A donor in a parabolic wire and a transverse magnetic field

The confinement has ω_x = 0.25 and ω_z = 0.25, and B = 0.5 lies along z. In effective atomic units and without spin, H = ½(p + A)² + 0.03125x² + 0.03125z² − 1/r, with A = (0, ½x, 0). Enclose E, the lowest level with even parity under (x, y) → (−x, −y) and even parity under z → −z, in the 3D continuum.

Bounds, including intermediate ones, are rounded outwards (lower ones down, upper ones up). Gaps and percentages come from the printed numbers.

Expanded, H = H₀ − 1/r with H₀ = ½p² + (5/32)x² + 0.03125z² + ½x p_y. Its normal modes have Ω⁴ − 0.3125Ω² = 0, or Ω = 0 and 0.5590; Ω = 0.25 along z. So its spectrum in the sector starts at E₀ ≈ 0.4045.

By the diamagnetic inequality, 0.465(p + A)² − 1/r ≥ −0.5/0.93. The rest of H is at least 0.0704, so E ≥ −0.4673. Giving 0.095p² to the attraction puts its level n = 1 at −0.5/0.19. Then H₀ − 0.095p² has Ω⁴ − 0.253125Ω² = 0, or Ω = 0 and 0.5031; Ω = 0.225 along z, so it's at least 0.3640. Together, E ≥ −2.2676. From above, the trial function e^(−λr) with nℓ, m = 1s, 0 has ⟨H⟩ = 0.5λ² − λ + 0.1875/λ², and λ = 1.2 gives E ≤ −0.3497.

To prove E ≥ ε, show that H − ε has no negative eigenvalue. For a share t of the kinetic energy, write H − ε = [t(p² + λ²)/2 − 1/r] + W. The bracket is diagonal in the Sturmians, which are Coulomb functions with the common exponent λ and ⟨1/r⟩ = 1. Its entries are tλn − 1, with n = radial nodes + ℓ + 1, so only the first few are negative. If W ≥ 0, then W ≥ WP(PWP)⁻¹PW for any projector P (Aronszajn), and with P on a few Sturmians that leaves a finite matrix. For one function φ, with w = ⟨s, Wφ⟩ on each Sturmian s, the determinant changes sign, so that one negative eigenvalue is lifted, if ⟨φ, Wφ⟩ + Σw²/(tλn − 1) < 0. Sturmians left out of a table have w = 0.

Take t = 0.19, λ = 3.5 and ε = −0.8. Then H₀ − 0.095p² has Ω⁴ − 0.253125Ω² = 0, or Ω = 0 and 0.5031; Ω = 0.225 along z, so it's at least 0.36405. That is at least ε + tλ²/2 = 0.36375, so W ≥ 0. For the single Sturmian φ with nℓ, m = 1s, 0,
  Wφ = [2.835/r − 5.325 + (5/32)x² + 0.03125z² + ½x p_y]φ.
The table has each operator's element between s and φ at λ = 1. By scaling, w is their sum with the weights −5.325/3.5 ≈ −1.5214, 0.15625/3.5³ ≈ 0.0036443, 0.03125/3.5³ ≈ 7.2886e-4 and 0.5/3.5 ≈ 0.14286, plus 2.835 for s = φ.
s (nℓ, m) | overlap | x² | z² | x p_y | w | tλn − 1 | w²/(tλn − 1)
1s, 0 | 1 | 1 | 1 | 0 | 1.318 | −0.335 | −5.185
2s, 0 | −√2/2 | −3√2/2 | −3√2/2 | 0 | 1.067 | 0.33 | 3.450
3s, 0 | 0 | √3 | √3 | 0 | 0.007575 | 0.995 | 5.8e-5
3d, 2 | 0 | 3/2 | 0 | 1/2 | 0.07690 | 0.995 | 0.0059
3d, 0 | 0 | −√6/2 | √6 | 0 | −0.002678 | 0.995 | 7.2e-6
3d, −2 | 0 | 3/2 | 0 | −1/2 | −0.06596 | 0.995 | 0.0044
4s, 0 | 0 | −1/2 | −1/2 | 0 | −0.002187 | 1.66 | 2.9e-6
4d, 2 | 0 | −√6/4 | 0 | 0 | −0.002232 | 1.66 | 3.0e-6
4d, 0 | 0 | 1/2 | −1 | 0 | 0.001093 | 1.66 | 7.2e-7
4d, −2 | 0 | −√6/4 | 0 | 0 | −0.002232 | 1.66 | 3.0e-6
The last column and ⟨φ, Wφ⟩ = 1.318 add up to −0.41 < 0. That lifts the bracket's only negative entry, so E ≥ −0.8.

Now P takes all Sturmians with n ≤ N. The upper bound is Rayleigh–Ritz's in the same shells, with its own λ, and both are checked in interval arithmetic.
N | functions | λ | t | lower | upper | gap/binding | seconds, given λ
1 | 1 | 3.5 | 0.19 | −0.80 | −0.349 | 0.56 | 0.01
2 | 2 | 2.9 | 0.197 | −0.467 | −0.359 | 0.13 | 0.02
3 | 6 | 2.8 | 0.198 | −0.415 | −0.3958 | 0.024 | 0.04
5 | 19 | 2.8 | 0.195 | −0.40269 | −0.40092 | 0.0022 | 0.04
7 | 44 | 2.8 | 0.195 | −0.401830 | −0.401639 | 2.4e-4 | 0.06
10 | 110 | 2.8 | 0.195 | −0.4017414 | −0.4017274 | 1.7e-5 | 0.3
14 | 280 | 2.8 | 0.195 | −0.40173355 | −0.40173312 | 5.3e-7 | 0.8
With E₀ ≈ 0.404508497, the binding energy obeys 0.80624161 ≤ E₀ − E ≤ 0.80624205, and relative gaps use its lower end. The earlier lower bounds fall short of the best upper one by 8.1% (diamagnetic inequality), 231% (shared kinetic energy) and 49% (one-function projection).

Perturbation theory from −1/2 adds 0.1875 at first order, and −129/1024 (ℓ = 0) and −67/512 (ℓ = 2) at second order. Its total, −0.569, is below the best lower bound by 21% of the binding energy.

Keeping only the lowest angular momenta, at N = 10 and the same λ, with t searched afresh:
max ℓ | its weight in ψ at N = 14 (uncertified) | lower | upper
0 | 0.9700 | −0.425 | −0.360
2 | 0.0287 | −0.4028 | −0.3989
4 | 0.0012 | −0.40184 | −0.40147
6 | 7.6e-5 | −0.401753 | −0.401703

The best Ritz function's moments (uncertified), with the first trial's in brackets, are ⟨1/r⟩ ≈ 1.14 (1.20), ⟨x²⟩ ≈ 0.632 (0.694), ⟨y²⟩ ≈ 0.711 (0.694), ⟨z²⟩ ≈ 0.701 (0.694) and ⟨L_z⟩ ≈ 0.0185 (0).

Other levels, bounded the same way:
sector | level | lower | upper | level − E ≥ | ≤
even m, odd in z | 1 | 0.24374 | 0.24377 | 0.64547 | 0.64551
odd m, even in z | 1 | 0.02489 | 0.02496 | 0.42662 | 0.42670
odd m, odd in z | 1 | 0.37920 | 0.37944 | 0.78093 | 0.78118

Varying a factor on the confining frequencies:
factor | E₀ | binding at least | at most
0.3 | 0.2903 | 0.73300 | 0.73360
0.7 | 0.3524 | 0.77621 | 0.77622
1 | 0.4045 | 0.80624 | 0.80625
1.4 | 0.4802 | 0.84420 | 0.84421